The least kinetic energy at given moments

(a) A state of a particle on the unit 3-sphere has ⟨c⟩ = 1/2, ⟨c²⟩ = 3/8, ⟨c³⟩ = 1/4, ⟨c⁴⟩ = 7/32, ⟨c⁵⟩ = 5/32 and ⟨c⁶⟩ = 19/128, where c = cos θ and θ is the angle from a pole. Bound the least possible value T of ‖∇ψ‖² for such a state, with ‖ψ‖ = 1.
(b) As in (a), with ⟨c⟩ = 4/7, ⟨c²⟩ = 23/56, ⟨c³⟩ = 13/42, ⟨c⁴⟩ = 83/336, ⟨c⁵⟩ = 17/84 and ⟨c⁶⟩ = 229/1344.

Bounds are rounded outwards (lower ones down, upper ones up). Gaps and percentages come from the rounded numbers as printed.

(a) Every real W(θ) gives T ≥ ⟨div W − W²⟩, where div W = W′ + 2W cot θ. For W = ΣaᵢWᵢ that is a·b − a·Ma, with bᵢ = ⟨div Wᵢ⟩ and Mᵢⱼ = ⟨WᵢWⱼ⟩, and it is largest at Ma = b/2.

Take W₁ = sin θ:
  b₁ = ⟨3c⟩ = 3/2
  M₁₁ = ⟨−c² + 1⟩ = −3/8 + 1 = 5/8
The best field is W = (6/5) sin θ, so T ≥ ((6/5)·(3/2))/2 = 9/10 = 0.9.

Add W₂ = c sin θ:
  b₂ = ⟨4c² − 1⟩ = 3/2 − 1 = 1/2
  M₁₂ = ⟨−c³ + c⟩ = −1/4 + 1/2 = 1/4
  M₂₂ = ⟨−c⁴ + c²⟩ = −7/32 + 3/8 = 5/32
The best field is W = (14/9 − 8c/9) sin θ, so T ≥ ((14/9)·(3/2) − (8/9)·(1/2))/2 = 17/18 > 0.94.

Add W₃ = c² sin θ:
  b₃ = ⟨5c³ − 2c⟩ = 5/4 − 1 = 1/4
  M₁₃ = ⟨−c⁴ + c²⟩ = −7/32 + 3/8 = 5/32
  M₂₃ = ⟨−c⁵ + c³⟩ = −5/32 + 1/4 = 3/32
  M₃₃ = ⟨−c⁶ + c⁴⟩ = −19/128 + 7/32 = 9/128
The best field is W = (−5c²/2 + c/2 + 13/8) sin θ, so T ≥ ((13/8)·(3/2) + (1/2)·(1/2) − (5/2)·(1/4))/2 = 33/32 > 1.03.

The given moments are those of ψ = 1 + 2c, as follows from ⟨cⁿ⁺²⟩/⟨cⁿ⟩ = (n + 1)/(n + 4) and odd moments vanishing on the bare measure. In those averages
  norm = ⟨4c² + 4c + 1⟩ = 1 + 1 = 2
  kinetic = ⟨−4c² + 4⟩ = −1 + 4 = 3
so T ≤ 3/2 = 1.5.

So 1.03 ≤ T ≤ 1.50, a gap of 31% of the upper bound. The successive lower bounds 0.90, 0.94 and 1.03 reach 60%, 63% and 69% of it.

(b) Take W₁ = sin θ:
  b₁ = ⟨3c⟩ = 12/7
  M₁₁ = ⟨−c² + 1⟩ = −23/56 + 1 = 33/56
The best field is W = (16/11) sin θ, so T ≥ ((16/11)·(12/7))/2 = 96/77 > 1.24675.

Add W₂ = c sin θ:
  b₂ = ⟨4c² − 1⟩ = 23/14 − 1 = 9/14
  M₁₂ = ⟨−c³ + c⟩ = −13/42 + 4/7 = 11/42
  M₂₂ = ⟨−c⁴ + c²⟩ = −83/336 + 23/56 = 55/336
The best field is W = (288/143 − 180c/143) sin θ, so T ≥ ((288/143)·(12/7) − (180/143)·(9/14))/2 = 189/143 > 1.32167.

Add W₃ = c² sin θ:
  b₃ = ⟨5c³ − 2c⟩ = 65/42 − 8/7 = 17/42
  M₁₃ = ⟨−c⁴ + c²⟩ = −83/336 + 23/56 = 55/336
  M₂₃ = ⟨−c⁵ + c³⟩ = −17/84 + 13/42 = 3/28
  M₃₃ = ⟨−c⁶ + c⁴⟩ = −229/1344 + 83/336 = 103/1344
The best field is W = (16c²/13 − 28c/13 + 296/143) sin θ, so T ≥ ((296/143)·(12/7) − (28/13)·(9/14) + (16/13)·(17/42))/2 = 571/429 > 1.33100.

The given moments are those of ψ = 1 + 2c + c², as follows from ⟨cⁿ⁺²⟩/⟨cⁿ⟩ = (n + 1)/(n + 4) and odd moments vanishing on the bare measure. In those averages
  norm = ⟨c⁴ + 4c³ + 6c² + 4c + 1⟩ = 1/8 + 3/2 + 1 = 21/8
  kinetic = ⟨−4c⁴ − 8c³ + 8c + 4⟩ = −1/2 + 4 = 7/2
so T ≤ (7/2)/(21/8) = 4/3 < 1.33334.

So 1.33100 ≤ T ≤ 1.33334, a gap of 0.18% of the upper bound. The successive lower bounds 1.24675, 1.32167 and 1.33100 reach 93.5%, 99.12% and 99.82% of it.